Three proposed lower bounds for BeLi⁶⁺ at R = 0.15

In atomic units and in the continuum, h = −∇²/2 − 4/r₁ − 3/r₂, with the centres fixed 0.15 apart. E is its lowest level.
Test these claims.
(a) Each centre binds the electron by at most its own 1s energy, so E ≥ −8 − 9/2.
(b) Give the centres 3/5 and 2/5 of the kinetic energy: E ≥ −8/(3/5) − (9/2)/(2/5).
(c) exp(−4r₁ − 3r₂) has the local energy −25/2 − 12·cos θ, with θ the angle at the electron. Where r₁ = r₂ = 0.15, θ = 60°, and the electron is mostly closer, so E ≥ −25/2 − 6.

Final and intermediate bounds are rounded outwards (lower ones down, upper ones up), with their coefficients and those of P rounded in the safe direction. Gaps come from the printed bounds.

1. A bound that holds. Put ξ = (r₁ + r₂)/0.15, η = (r₂ − r₁)/0.15, x = (1 − η)/2 and ψ = (ξ + c)^σ·e^(βη − pξ)P(x), with σ = 1.05/(2p) − 1. Then hψ/ψ + 2p²/0.15² = (GP/P − f)/(2r₁r₂), where y = 1/(ξ + c),
f = σ[2pc + σ + 1 − 2(p(c² − 1) + cσ)y + (σ − 1)(c² − 1)y²] and GP = x(1 − x)(4(p² − β²)P + 4βP′ − P″) + (1 − 2x)((2β − 0.15)P − P′).
By Barta's inequality, P > 0 and GP ≥ P·max f prove that h is at least −2p²/R², with R the distance between the centres. P comes from the power series, and a polynomial is nonnegative on [0, 1] if its coefficients' running sums are.
At p = 0.491, σ = 1.05/0.982 − 1 ≈ 0.069246, and c = 0.95 gives f ≤ 0.1387 − 0.0024y + 0.0063y² ≤ 0.1392 for 0 < y ≤ 1/1.95.
With β = 0.1, P = 1 − 0.09x + 0.15x² has GP − 0.1392P = 0.0008 + 0.016352x + 0.04410684x² + 0.08683776x³ − 0.1386486x⁴, with running sums 0.0008, 0.017152, 0.06125884, 0.1480966, 0.009448.
So E ≥ −2·0.491²/0.15² ≥ −21.430.

2. A trial state. Take e^(−0.47ξ)Y with Y = 1 + 0.08η + 0.04η². The volume element is (ξ² − η²)dξ dη. So for charges Z₁ and Z₂ and a decay rate w in ξ, ⟨h⟩ = 2⟨w²(ξ² − 1) + (1 − η²)Y′²/Y² − R(Z₁ + Z₂)ξ − R(Z₁ − Z₂)η⟩/(R²⟨ξ² − η²⟩), with separate averages over ξ and η. The weight e^(−0.94ξ) on ξ > 1 gives ⟨ξ⟩ = 97/47 and ⟨ξ²⟩ = 11909/2209. Also
Y² = 1 + 0.16η + 0.0864η² + 0.0064η³ + 0.0016η⁴ and (1 − η²)Y′² = 0.0064 + 0.0128η − 0.0128η³ − 0.0064η⁴.
The weight Y² has mean 1.02912 on |η| < 1, and gives ⟨η⟩ = 32/603, ⟨η²⟩ = 1439/4221 and ⟨(1 − η²)Y′²/Y²⟩ = 1/201. So
⟨h⟩ ≈ 2(0.47²·4.39113 + 0.00497512 − 1.05·2.06383 − 0.15·0.0530680)/(0.15²(5.39113 − 0.340914)), and ⟨h⟩ ≤ −21.121.

3. The claims.
(a) comes to −12.5, and is false: the trial state lies at least 8.621 below it. Each 1s energy uses the whole kinetic energy, and h has it only once.
(b) comes to −24.584 (rounded down), and is sound. The best share for the first is 4/7, which gives −49/2.
(c) comes to −18.5, and is false: the trial state lies at least 2.621 below it. Barta's bound needs the least local energy anywhere, however unlikely the place. On the axis beyond either centre θ = 0, which gives −49/2.

Result: −21.430 ≤ E ≤ −21.121. Relative to the trial state's total binding, 21.121, the gaps are 1.5% (local energy) and 16.4% (claim (b)).